Bounds on the lowest ²B₂ and ⁴B₂ levels of Li₃⁶⁺ (isosceles triangle with apex angle 90°, R = 0.5 bohr)

Three electrons move in the continuum around fixed nuclei: Li(1) and Li(3) are each a distance R from Li(2), at an angle of 90°, where R = 0.5. In atomic units Ĥ = h₁ + h₂ + h₃ + 1/r₁₂ + 1/r₁₃ + 1/r₂₃, with h = −∇²/2 − 3/r_Li(1) − 3/r_Li(2) − 3/r_Li(3). Energies omit the nuclear repulsion, 2·9/0.5 + 9/0.7071 ≈ 48.728. The point group is C2v, with Li(1) at (0, 0.35, −0.12), Li(2) at (0, 0, 0.24) and Li(3) at (0, −0.35, −0.12). In each of the sectors ²B₂ (transforming like y) and ⁴B₂, the levels are E₀ ≤ E₁ ≤ …, with each multiplet counted once. Enclose E₀.

Bounds are rounded outwards (lower ones and ρ down, upper ones up). Percentage gaps come from the printed numbers.

The simplest bound unites the centres. With the hydrogen-like g_A = −∇²/2 − 9/r_A, h = (1/3)g_Li(1) + (1/3)g_Li(2) + (1/3)g_Li(3), so dropping the repulsion and filling each g's shells gives at least −91.125 for doublets (1s² 2s) and −60.75 for quartets (1s 2s 2p). The states of h below −1.89 are counted by the eigenvalues above 1 of its Birman–Schwinger kernel. Expanding that in 1950 Sturmians, with a bound on the rest, shows that eigenvalue number 31 is at most 0.956, so there are only 30: 13×a₁ + 7×b₂ + 7×b₁ + 3×a₂. Gaussian orbitals |i⟩ approximate those, and 4×a₁ + 2×b₂ + a₂ + 2×b₁ more allow for correlation. Bounds on their residuals prove h ≥ Σ eᵢ|i⟩⟨i| − 1.89(1 − P), where P projects on all 39. These are the main ones used below, with their radius about the centre of charge, their mean inverse distance from each kind of centre (which shows where they sit) and their e:

orbital | √⟨r²⟩ | ⟨1/r_Li(1)⟩ | ⟨1/r_Li(2)⟩ | e
1a₁ | 0.432 | 2.48 | 3.17 | −17.215
1b₂ | 0.617 | 2.54 | 1.78 | −11.042
2a₁ | 0.676 | 1.77 | 2.35 | −9.290
1b₁ | 0.801 | 1.42 | 1.54 | −7.789
3a₁ | 1.1 | 1.12 | 1.31 | −6.379
4a₁ | 1.2 | 1.22 | 1.09 | −4.954
2b₂ | 1.3 | 1.07 | 1.05 | −4.767
3b₂ | 1.5 | 0.97 | 0.87 | −4.475
1a₂ | 1.3 | 0.99 | 0.95 | −4.469
5a₁ | 1.4 | 0.89 | 0.94 | −4.260

Without repulsion a configuration has its bare energy, the sum of its e. Bazley's projection restores part of the repulsion: by Cauchy–Schwarz, 1/r₁₂ is at least the operator that is (Q r₁₂ Q)⁻¹ on a set Q of orbital pairs and 0 elsewhere. One use of it is to split Ĥ into pairs, as half the sum of hᵢ + hⱼ + 2/rᵢⱼ. Each term is then above −25.526 (³B₂) as a triplet and −30.284 (¹A₁) as a singlet. That gives (3/4)(−25.526 − 30.284) ≥ −41.858 for doublets, which have on average 3/2 pairs of each kind, and (3/2)(−25.526) ≥ −38.289 for quartets, whose three pairs are all triplets. With the three projected repulsions kept together, a state with an electron outside P is only known to lie above the other two electrons' bound plus that electron's −1.89. That is a ceiling on the bounds, at −32.303 − 1.89 = −34.193 for doublets and −26.872 − 1.89 = −28.762 for quartets. With all pairs in Q, the sectors with the lowest bounds are:

sector | lowest configuration | bare | configurations | E₀ ≥
²B₂ | (1a₁)² 1b₂ | −17.215 − 17.215 − 11.042 = −45.472 | 4938 | −40.306
²A₁ | (1a₁)² 2a₁ | −17.215 − 17.215 − 9.290 = −43.720 | 5306 | −38.699
²B₁ | (1a₁)² 1b₁ | −17.215 − 17.215 − 7.789 = −42.219 | 4938 | −37.546
²A₂ | (1a₁)² 1a₂ | −17.215 − 17.215 − 4.469 = −38.899 | 4578 | −35.095
⁴B₂ | 1a₁ 1b₂ 2a₁ | −17.215 − 11.042 − 9.290 = −37.547 | 2298 | −33.567
⁴A₂ | 1a₁ 1b₂ 1b₁ | −17.215 − 11.042 − 7.789 = −36.046 | 2213 | −32.283
⁴B₁ | 1a₁ 2a₁ 1b₁ | −17.215 − 9.290 − 7.789 = −34.294 | 2298 | −30.595
⁴A₁ | 1a₁ 1b₂ 2b₂ | −17.215 − 11.042 − 4.767 = −33.024 | 2330 | −30.018

The next bare energies in ²B₂ are (1a₁)² 2b₂ at −39.197, (1a₁)² 3b₂ at −38.905 and 1a₁ 1b₂ 2a₁ at −37.547. The next bare energies in ⁴B₂ are 1a₁ 1b₂ 3a₁ at −34.636, 1a₁ 1b₂ 4a₁ at −33.211 and 1a₁ 1b₂ 5a₁ at −32.517. With Q limited to pairs of the lowest orbitals (39 s in all), the ceiling and the first two levels' bounds are:

orbitals | ²B₂ ceiling | E₀ ≥ | E₁ ≥ | ⁴B₂ ceiling | E₀ ≥ | E₁ ≥
2 | −34.474 | −40.896 | −37.352 | −28.902 | −36.303 | −33.392
3 | −34.442 | −40.856 | −37.320 | −28.899 | −33.934 | −33.389
4 | −34.432 | −40.846 | −37.310 | −28.899 | −33.934 | −33.389
6 | −34.383 | −40.747 | −37.261 | −28.867 | −33.880 | −31.647
9 | −34.375 | −40.685 | −35.659 | −28.847 | −33.833 | −31.599
13 | −34.365 | −40.672 | −35.647 | −28.846 | −33.796 | −31.588
30 | −34.340 | −40.617 | −35.589 | −28.831 | −33.755 | −31.520
34 | −34.328 | −40.553 | −35.555 | −28.817 | −33.701 | −31.498
39 | −34.193 | −40.306 | −35.379 | −28.762 | −33.567 | −31.373

For a normalized ψ of K symmetrized correlated Gaussians, λ = ⟨Ĥ⟩ is an upper bound and r = (Ĥ − λ)ψ is the residual. If λ < ρ ≤ E₁, then (Ĥ − E₀)(Ĥ − ρ) ≥ 0, which gives Temple's E₀ ≥ λ − ‖r‖²/(ρ − λ). Even with half its kinetic energy, h is certified to stay above −23. So with T the electrons' kinetic energy and any s > 0, Ĥ + c ≥ (T + s)/2 for c = 69 + s/2. Dividing the product by Ĥ + c discounts the residual's short wavelengths, and gives the weighted bound E₀ ≥ λ − μ(ρ + c)/(ρ − λ) for a certified μ ≥ 2⟨r|(T + s)⁻¹|r⟩. Both norms are rounded up far enough to cover the rounding of λ.

²B₂ has ρ = −35.38, s = 10 and c = 74:

K | λ | ‖r‖² | μ | Temple's bound | weighted bound | seconds
4 | −39.635 | 90.3 | 0.693 | −60.9 | −45.925 | 0.3
8 | −39.880 | 70.2 | 0.329 | −55.5 | −42.704 | 0.6
16 | −39.983 | 52.1 | 0.145 | −51.4 | −41.200 | 1.5
32 | −40.034 | 33.2 | 0.0481 | −47.17 | −40.434 | 4.8
64 | −40.050 | 15.1 | 0.0134 | −43.29 | −40.161 | 18
128 | −40.0548 | 8.01 | 0.00329 | −41.77 | −40.0820 | 66
256 | −40.05586 | 4.65 | 0.000784 | −41.051 | −40.06234 | 270

In the last row ρ − λ = 4.67586, so the weighted bound subtracts 0.000784·38.62/4.67586 ≤ 0.00648.

⁴B₂ has ρ = −31.38, s = 20 and c = 79:

K | λ | ‖r‖² | μ | Temple's bound | weighted bound | seconds
4 | −32.827 | 97.9 | 0.876 | −100.5 | −61.656 | 0.5
8 | −33.221 | 69.3 | 0.388 | −70.9 | −43.258 | 1.1
16 | −33.377 | 47.7 | 0.177 | −57.3 | −37.598 | 2.7
32 | −33.451 | 30.0 | 0.0531 | −48.0 | −34.672 | 7.7
64 | −33.472 | 17.1 | 0.0156 | −41.65 | −33.828 | 22
128 | −33.4779 | 8.74 | 0.00359 | −37.65 | −33.5594 | 69
256 | −33.4792 | 4.78 | 0.000920 | −35.76 | −33.5001 | 230

In the last row ρ − λ = 2.0992, so the weighted bound subtracts 0.000920·47.62/2.0992 ≤ 0.0209.

Here are the lower bounds together. In brackets is each one's gap to the best upper bound, relative to the ionization energy (the ion's ground energy, from a separate trial function, less this level's upper bound: −32.164 + 40.055 = 7.891 for ²B₂) and the mean electron repulsion (3.909 for ⁴B₂).

method | ²B₂ | ⁴B₂
united centres | −91.125 (647%) | −60.75 (698%)
bare | −45.472 (69%) | −37.547 (104%)
pairs | −41.858 (23%) | −38.289 (123%)
Bazley, 39 orbitals | −40.306 (3.2%) | −33.567 (2.2%)
Temple | −41.051 (13%) | −35.76 (58%)
weighted | −40.06234 (0.082%) | −33.5001 (0.53%)
E₀ ∈ | [−40.06234, −40.05586] | [−33.5001, −33.4792]

⁴B₂ − ²B₂ is in [6.55576, 6.58314], and the first row whose bound on ⁴B₂ proves that order is "bare". Adding at least 48.727 for the centres puts ²B₂ above 8.664, at least 22.164 above separated ground-state Li²⁺ + Li²⁺ + Li²⁺ (−9/2 − 9/2 − 9/2 = −13.5). Adding at least 48.727 for the centres puts ⁴B₂ above 15.226, at least 28.726 above separated ground-state Li²⁺ + Li²⁺ + Li²⁺. The lowest doublet is ²B₂, as the same methods give ²A₁ ≥ −38.699, ²B₁ ≥ −37.546 and ²A₂ ≥ −35.095. The lowest quartet is ⁴B₂, as the same methods give ⁴A₂ ≥ −32.283, ⁴B₁ ≥ −30.595 and ⁴A₁ ≥ −30.018. The last trial functions have these means, which are not bounds (Σ runs over the electrons or their pairs, and equivalent centres are averaged):

state | kinetic energy | r₁₂ | Σ1/rᵢⱼ | Σ1/r_Li(1) | Σ1/r_Li(2)
²B₂ | 21.362 | 0.741 | 5.153 | 7.225 | 7.740
⁴B₂ | 22.690 | 0.892 | 3.909 | 6.534 | 6.958